The monomer–dimer gas on the body-centred cubic lattice with second neighbours

The infinite body-centred cubic lattice with second neighbours has a site at each integer (r₁,r₂,r₃). Bonds join sites that differ by (1,0,0), (0,1,0), (0,0,1), (1,1,0), (1,0,1), (0,1,1) or (1,1,1). Dimers cover bonds, no two sharing a site, with activity z = 1. Bound the pressure p = lim (ln Z)/N per site.

Bounds are rounded outwards (lower ones down, upper ones up), and the gaps between them come from the printed numbers.

By Heilmann–Lieb the matching polynomial's roots are real, with squares x ≤ 4(14 − 1) = 52. So p is the mean of g(x) = ½ ln(1 + x), whose derivatives alternate in sign. By Godsil, ⟨xᵏ⟩ counts closed walks of length 2k on the tree of self-avoiding paths.

From any site, the paths of 1, 2, … steps number 14, 182, 2294, 28454, and the closed walks of 2, 4, … steps 14, 14² + 14×13 = 378, 14³ + 2×14×182 + 14×13² + 2294 = 12500, then 456850 and 17721924.
With twelve rings of 3 bonds per cell, the mean first departs from that on the tree of all non-reversing paths at k = 3: 12572 − 6×12 = 12500.

For k = 0, 1, …, the moments mₖ = ⟨xᵏ⟩ begin 1, 14, 378, 12500, 456850, 17721924, 715143492, 29679548808. The means of (52 − x)xᵏ begin 38, 350, 7156, 193150, 6034276, 206396556.

A Gauss, Radau or Lobatto rule replaces the spectrum by a few weighted nodes with the same moments up to order K, fixing none, one or both ends of x's range as nodes. The others are the roots of a polynomial that is orthogonal under the weight which vanishes at those ends. The rule integrates a Hermite interpolant of g, whose remainder has one sign, so rules with a node at 0 give lower bounds and the others upper bounds.
K = 1: Lobatto gives (19/26) g(0) + (7/26) g(52), so p ≥ 0.534.
   Gauss gives g(14), so p ≤ 1.355.
K = 2: Radau gives (13/27) g(0) + (14/27) g(27), so p ≥ 0.863.
   Radau gives (722/813) g(175/19) + (91/813) g(52) ≈ 1.032 + 0.222, so p ≤ 1.254.
K = 3: Lobatto gives 0.4016 g(0) + 0.5425 g(3578/175) + 0.05592 g(52) ≈ 0 + 0.8315 + 0.1110, so p ≥ 0.942.
   Gauss, from the roots of 91x² − 3604x + 16058, gives 0.6975 g(5.117) + 0.3025 g(34.49) ≈ 0.632 + 0.540, so p ≤ 1.172.
K = 4: Radau, from the roots of 259x² − 13475x + 132575, gives 0.3155 g(0) + 0.4905 g(13.17) + 0.1940 g(38.85) ≈ 0 + 0.650 + 0.357, so p ≥ 1.007.
   Radau, from the roots of 37357x² − 1208775x + 4098541, gives 0.6176 g(3.848) + 0.35174 g(28.509) + 0.03069 g(52) ≈ 0.4875 + 0.5953 + 0.0609, so p ≤ 1.144.
K = 5: Lobatto, from the roots of x² − 44.52x + 358.3, gives 0.2786 g(0) + 0.4622 g(10.55) + 0.2415 g(33.97) + 0.01773 g(52) ≈ 0 + 0.565 + 0.429 + 0.035, so p ≥ 1.029.
   Gauss, from the roots of 1296637x³ − 83466342x² + 1297627773x − 2824474046, gives 0.5147 g(2.591) + 0.3517 g(20.24) + 0.1336 g(41.54) ≈ 0.3290 + 0.5374 + 0.2505, so p ≤ 1.117.

Gaps are relative to the last row's midpoint, p ≈ 1.08.
K | p ≥ | p ≤ | gap/p
6 | 1.050 | 1.107 | 5.3%
7 | 1.058 | 1.096 | 3.5%
These rules and 7 exact moments took 2 s. The Mayer series begins 7 − 189/2 + 6250/3 − 228425/4 ≈ −55110, with growing terms. Over a range of z, K = 7 gives:
z | p ≥ | p ≤
1/4 | 0.5994 | 0.6030
1/2 | 0.817 | 0.832
1 | 1.058 | 1.096
2 | 1.313 | 1.391
4 | 1.577 | 1.707
10 | 1.932 | 2.145

The covered share of the sites is ρ = ⟨zx/(1 + zx)⟩. Its derivatives in x alternate too, and the rules without the top node are Padé approximants. These are the first few.
ρ ≤ 14z/(1 + 14z) ≤ 0.9334
ρ ≥ 14z/(1 + 27z) = 0.5000
ρ ≤ (1274z + 16058z²)/(91 + 3604z + 16058z²) ≤ 0.8775
ρ ≥ (3626z + 90748z²)/(259 + 13475z + 132575z²) ≥ 0.6450
K = 7 gives 0.719 ≤ ρ ≤ 0.811. The Bethe approximation, which ignores rings, gives p ≈ 1.0805, and that is not excluded by the bounds. As z → ∞, the upper rule for ½⟨ln x⟩ puts the entropy of close-packed dimers at most 0.9792 per site, where the Brègman–Kahn–Lovász bound ln(14!)/28 is 0.8997.